Proving the ground-state spin of a ligand-bridged pair of ions of spin 1 and 3/2 as the crystal field varies

The cluster has six orbitals and seven electrons, with model parameters in eV:
- ion A: orbitals d₁ and d₂ at ε = −2.4; U = 4, J = 0.8
- ligand L: orbital p at ε = 0; no interaction
- ion B: orbitals d₁, d₂ and d₃ at ε = −4.8; U = 4, J = 0.8
Each atom has Σ εᵢnᵢ + U Σ nᵢ↑nᵢ↓, plus Kanamori's (U − 5J/2)nᵢnⱼ − 2J Sᵢ·Sⱼ + J(c†ᵢ↑c†ᵢ↓cⱼ↓cⱼ↑ + h.c.) for each pair of its orbitals. The hopping −t Σσ (c†ᵢσ cⱼσ + h.c.) has t = 1.5 for A(d₁)–L(p) and B(d₁)–L(p).

Let H(λ) be this Hamiltonian with λ eV added to the levels of A(d₁) and B(d₁). E(S) is the finite model's lowest energy with seven electrons and total spin S. Which spin is lowest at each point of 1 ≤ λ ≤ 4?

Lower bounds are rounded down, intervals where the spin is proved are rounded inwards, and those that contain a crossing outwards. Percentages come from the printed intervals.

Values on a grid prove nothing in between, but each E is a minimum of functions linear in λ, and so is concave. It therefore lies above the chord through any two lower bounds, between their points, and below the straight line ⟨H(λ)⟩ of any one trial state, whose slope is that state's occupation of the raised orbitals. The lower bounds below come from verified Cholesky factorizations (the numbers of multiplets are 210 for S = 1/2 and 84 for S = 3/2; 0.1 s in all), and the lines from the lowest state at each point, rounded upwards.

λ | E(1/2) ≥ | line above E(1/2) | E(3/2) ≥ | line above E(3/2) | other spins ≥
1 | −11.7363 | −13.9159 + 2.1798λ | −11.6843 | −13.847 + 2.1628λ | −11.5788
1.4 | −10.8691 | −13.8883 + 2.1567λ | −10.8235 | −13.8222 + 2.1421λ | −10.7337
1.55 | −10.5462 | −13.8771 + 2.1491λ | −10.5054 | −12.5675 + 1.3305λ | −10.4180
2 | −9.5838 | −13.8418 + 2.1291λ | −9.9174 | −12.4857 + 1.2842λ | −9.4743
2.5 | −9.2266 | −10.1284 + 0.3608λ | −9.2862 | −12.392 + 1.2424λ | −8.4311
2.565 | −9.2034 | −10.1097 + 0.3534λ | −9.2056 | −12.3798 + 1.2376λ | −8.2958
4 | −8.7905 | −9.7254 + 0.2338λ | −7.4925 | −12.122 + 1.1575λ | −5.3277

The lines above E(3/2) from λ = 2 and 2.5 meet at λ ≈ 2.2416, at a height of −9.6070. The nearest rival chord, under E(1/2), is at −9.4112 there and clears both ends too, so S = 3/2 on that whole interval. Between λ = 1.55 and 2, the chord under E(3/2) minus the line −13.8771 + 2.1491λ above E(1/2) goes from 0.040595 to −0.3385, which gives S = 1/2 from 1.55 up to 1.5981. Between λ = 2 and 1.55, the chord under E(1/2) minus the line −12.4857 + 1.2842λ above E(3/2) goes from 0.3335 to −0.05101, which gives S = 3/2 from 2 down to 1.610. The points were chosen one at a time, each near the middle of a long stretch that was still open. Using every interval's chords and the lines from its two ends, they decide this much:

point added | proved | share of the range left open
1 and 4 | S = 1/2 on (1, 1.06) and (2.89, 4) | 61%
2 | S = 1/2 on (1, 1.12) and (2.68, 4); S = 3/2 on (1.62, 2.37) | 27%
1.4 | S = 1/2 on (1, 1.47) and (2.68, 4); S = 3/2 on (1.62, 2.37) | 15%
2.5 | S = 1/2 on (1, 1.47) and (2.58, 4); S = 3/2 on (1.62, 2.56) | 5.7%
1.55 | S = 1/2 on (1, 1.598) and (2.572, 4); S = 3/2 on (1.601, 2.562) | 0.43%
2.565 | S = 1/2 on (1, 1.5981) and (2.5679, 4); S = 3/2 on (1.6008, 2.567) | 0.12%

The doublet and the quartet cross somewhere in 1.5981 ≤ λ ≤ 1.6008. At λ = 1.55 their lines' slopes are 2.1491 and 1.3305, so raising λ favours the quartet. The quartet and the doublet cross somewhere in 2.5670 ≤ λ ≤ 2.5679. At λ = 2.565 their lines' slopes are 1.2376 and 0.3534, so raising λ favours the doublet.